Barta's bound for the XY model on a 12-site fragment of the body-centred cubic lattice

For 12 spins 1/2, H = Σ (SᵢˣSⱼˣ + SᵢʸSⱼʸ) over 14 bonds: 1–4, 1–5, 1–6, 2–5, 2–6, 3–6, 4–7, 6–9, 7–10, 7–11, 7–12, 8–11, 8–12, 9–12. Bound the lowest energy E with total Sᶻ = 0, and the step from E to the lowest energy with Sᶻ = 1.

Bounds are rounded outwards (lower ones down, upper ones up) unless marked “about”, and the stars' minima are rounded down. Errors and the step's range come from the printed bounds.

Rotating the sublattice {1,2,3,7,8,9} by π about z (Marshall) makes every exchange element −1/2, so E ≥ min Hψ/ψ for any ψ > 0 on the 924 configurations with 6 spins down. If a counts antiparallel bonds, ψ = 1 has Hψ/ψ = −0.5a. As a is at most 14 and averages 14×2×6×6/(12×11) = 84/11, −7 ≤ E ≤ −3.818.

Take ψ = tᵃ with t = 1.17. Exchanging an antiparallel bond's spins adds −½t^(the change in a) to the diagonal energy. The worst configuration at each a:
a | configurations | down spins of the worst | Hψ/ψ
14 | 2 | {1,2,3,7,8,9} | −½(2t⁻² + 6t⁻³ + 4t⁻⁴ + 2t⁻⁵) ≥ −4.128
12 | 8 | {4…9} | −½(4t⁻¹ + 4t⁻² + 4t⁻³) ≥ −4.420
11 | 40 | {3,4,5,7,8,9} | −½(2t + 2 + 2t⁻¹ + 2t⁻² + 3t⁻³) ≥ −4.692
10 | 78 | {3,4,5,8,9,10} | −½(2t + 4 + 4t⁻¹) ≥ −4.880
9 | 144 | {2,4,6,8,9,10} | −½(t² + 4t + 2 + 2t⁻¹) ≥ −4.880
8 | 214 | {2,4,6,7,9,11} | −½(2t² + 6t) ≥ −4.879
7 | 204 | {2,3,4,6,7,11} | −½(t³ + 3t² + 3t) ≥ −4.610
6 | 148 | {1,3,4,6,8,11} | −½(2t³ + 4t²) ≥ −4.340
5 | 56 | {2,3,6,8,9,11} | −½(t⁵ + t⁴ + t² + 2t) ≥ −3.888
4 | 22 | {1,4,5,7,10,11} | −½(2t⁵ + 2t²) ≥ −3.562
3 | 4 | {1,2,4,5,6,9} | −½(t⁴ + 2t³) ≥ −2.539
2 | 4 | {1…6} | −½(2t⁴) ≥ −1.874
So E ≥ −4.880. Raising t worsens the row a = 9, and lowering it a = 10. Numerically, those values of a hold 23% and 18% of the true state's weight.

For comparison, a star of d bonds with Sᶻ = m has its lowest level at −Δ/4 − ½√((d+1)²/4 + (Δ² − 1)m²) if |m| ≤ (d − 1)/2, where Δ = 0 is the zz coupling. Its polarized states, at Δd/4, lie higher. H is the sum of the stars of 1, 2, 3 and 4 bonds around {1,2,3,7,8,9}, with the minima −2/4, −½√(1.5² − 1×0.5²), −4/4 and −½√(2.5² − 1×0.5²), so E ≥ −0.5 − 3×0.708 − 1 − 1.225 = −4.849.

The eigenvector certifies −4.22661 ≤ E ≤ −4.22660. Barta's and Rayleigh's bounds, each optimized, with parameters counted after symmetry and errors relative to that upper end:
  tᵃ (1 parameter): −4.880 (15%) and −4.124 (2.4%)
  a factor per bond (7 parameters): −4.591 (8.6%) and −4.158 (1.6%)
  + pairs at distance 2 (17 parameters): −4.384 (3.7%) and −4.212 (0.35%)
  + all pairs (30 parameters, 0.1 s): −4.293 (1.6%) and −4.2249 (0.040%)
Rayleigh's best t is about 1.211, and at its unrounded value Barta's bound is about −5.1.

With 5 spins down, such functions give [−4.208, −4.125]. So by them alone the step lies between −4.208 + 4.2249 = 0.0169 and −4.125 + 4.293 = 0.168. That sector's eigenvector certifies [−4.12724, −4.12723], and the two eigenvectors narrow the difference to [0.09936, 0.09938].